An exciton in a dielectric quantum well

Both carriers lie in the midplane of a slab of width L = 0.25, with 7/3 times its surroundings' permittivity, so v = 1/r + 2Σ 0.4ⁿ/√(r² + 0.0625n²) over n ≥ 1. In excitonic units the relative motion in the continuum plane has H = −½∇² + V, with V = −v. Enclose E, the lowest level with angular momentum m = 1.

Bounds are rounded outwards (lower ones down, upper ones up), and coefficients so as to lower each tangent and raise the parabola. Gaps and percentages come from the printed numbers.

On radial functions, with measure r dr, H = −½(d²/dr² + (1/r)d/dr) + 0.5/r² + V. Near 0, v ≈ 1/r + 4.087, and far out v ≈ (7/3)/r − (35/216)/r³. Since V ≥ −(7/3)/r, the Coulomb level with no nodes, n = 3/2, gives E ≥ −(7/3)²/(2·1.5²) = −98/81. V is convex in 1/r, so it lies above its tangent at r = 1.1, −0.138 − 2.085/r. Hence E ≥ −0.138 − 2.085²/(2·1.5²) ≥ −1.105. V is concave in r², so it lies below the parabola −1.887 + 0.19r² that touches at r = 1.8. Its frequency is ω = √0.38, so E ≤ −1.887 + 2ω ≤ −0.654.

The positive function ψ = r (r + 0.24)^(0.1704) exp(−1.45r) has
  Hψ/ψ = V − 1.05125 + 1.11/r + 1.31208/(r + 0.24) + 0.07068192/(r + 0.24)².
Interval arithmetic shows that this exceeds −1.07 everywhere, so by Barta's theorem E does too.
Some values, each from the unrounded v:
r | r·v | V | tangent | parabola | Hψ/ψ
0.04 | 1.16 | −29.0 | −52.3 | −1.89 | 3.24
0.1 | 1.38 | −13.8 | −21.0 | −1.89 | 0.676
0.4 | 1.97 | −4.92 | −5.35 | −1.86 | −0.971
0.7 | 2.15 | −3.07 | −3.12 | −1.79 | −1.06
1 | 2.22 | −2.22 | −2.22 | −1.70 | −1.06
2 | 2.30 | −1.15 | −1.18 | −1.13 | −1.05
4 | 2.32 | −0.581 | −0.659 | 1.15 | −1.04
7 | 2.33 | −0.333 | −0.436 | 7.42 | −1.04

Temple's E ≥ ⟨H⟩ − variance/(ρ − ⟨H⟩) needs a floor ρ under all but one level of m = 1. The tangent at r = 2.7, with n = 5/2, gives −0.0142 − 2.275²/(2·2.5²) ≥ −0.4283. That is used as ρ. The trial φ = r (1 + (17/15)r)exp(−1.8r) has Hφ = r (176/75 − 1.836r)exp(−1.8r) + (V + 1/r)φ, so ⟨H⟩ ≈ 0.8989 − 1.9405 = −1.0416, the first term being kinetic, with variance 0.00773. Subtracting 0.00773/0.613 gives E ≥ −1.055.

Lehmann's and Ritz's bounds from r (1 + (α − 2/3)r)exp(−αr), with a geometric sequence of α chosen afresh in each row. The moments (uncertified) are Ritz's, and the variance is that of the mixture with the highest Temple bound. Gaps are relative to the binding at the best upper bound.
functions | first α | ratio | ⟨r⟩ | ⟨v⟩ | variance | lower | upper | gap/binding | seconds, given the α
1 | 1.8 | – | 1.44 | 1.94 | 0.0077 | −1.055 | −1.041 | 0.013 | 0.01
2 | 1.7 | 2 | 1.47 | 1.93 | 2.7e-4 | −1.04418 | −1.04373 | 4.3e-4 | 0.008
3 | 1.7 | 1.3 | 1.48 | 1.92 | 1.0e-4 | −1.04395 | −1.04383 | 1.1e-4 | 0.009
5 | 0.7 | 1.5 | 1.48 | 1.92 | 2.7e-5 | −1.043940 | −1.043897 | 4.1e-5 | 0.01
8 | 0.7 | 1.5 | 1.48 | 1.92 | 6.7e-7 | −1.04389988 | −1.04389916 | 6.9e-7 | 0.02

So −1.04389988 ≤ E ≤ −1.04389916. Half of the variance comes from r < 0.39 with one function, and from r < 4.5 with 8. Relative to the binding energy, the earlier lower bounds fall short of the best upper one by 16% (Coulomb), 5.9% (tangent) and 2.5% (Barta).

Some low levels:
m, level | tangent | parabola | lower | upper
0, 1 | −5.23 | −2.124 | −4.5558 | −4.5557
1, 1 | −1.105 | −0.654 | −1.0439 | −1.0438
0, 2 | −1.105 | −0.298 | −0.8751 | −0.8750
2, 1 | −0.4283 | −0.298 | −0.4231 | −0.4230
1, 2 | −0.4283 | −0.1695 | −0.4009 | −0.4008
0, 3 | −0.4283 | −0.1081 | −0.3579 | −0.3578
So 2p lies at least 0.168 below 2s, with which 1/r makes it degenerate. The first two s levels' upper bounds give binding energies in the ratio 5.2, against 9 for 1/r.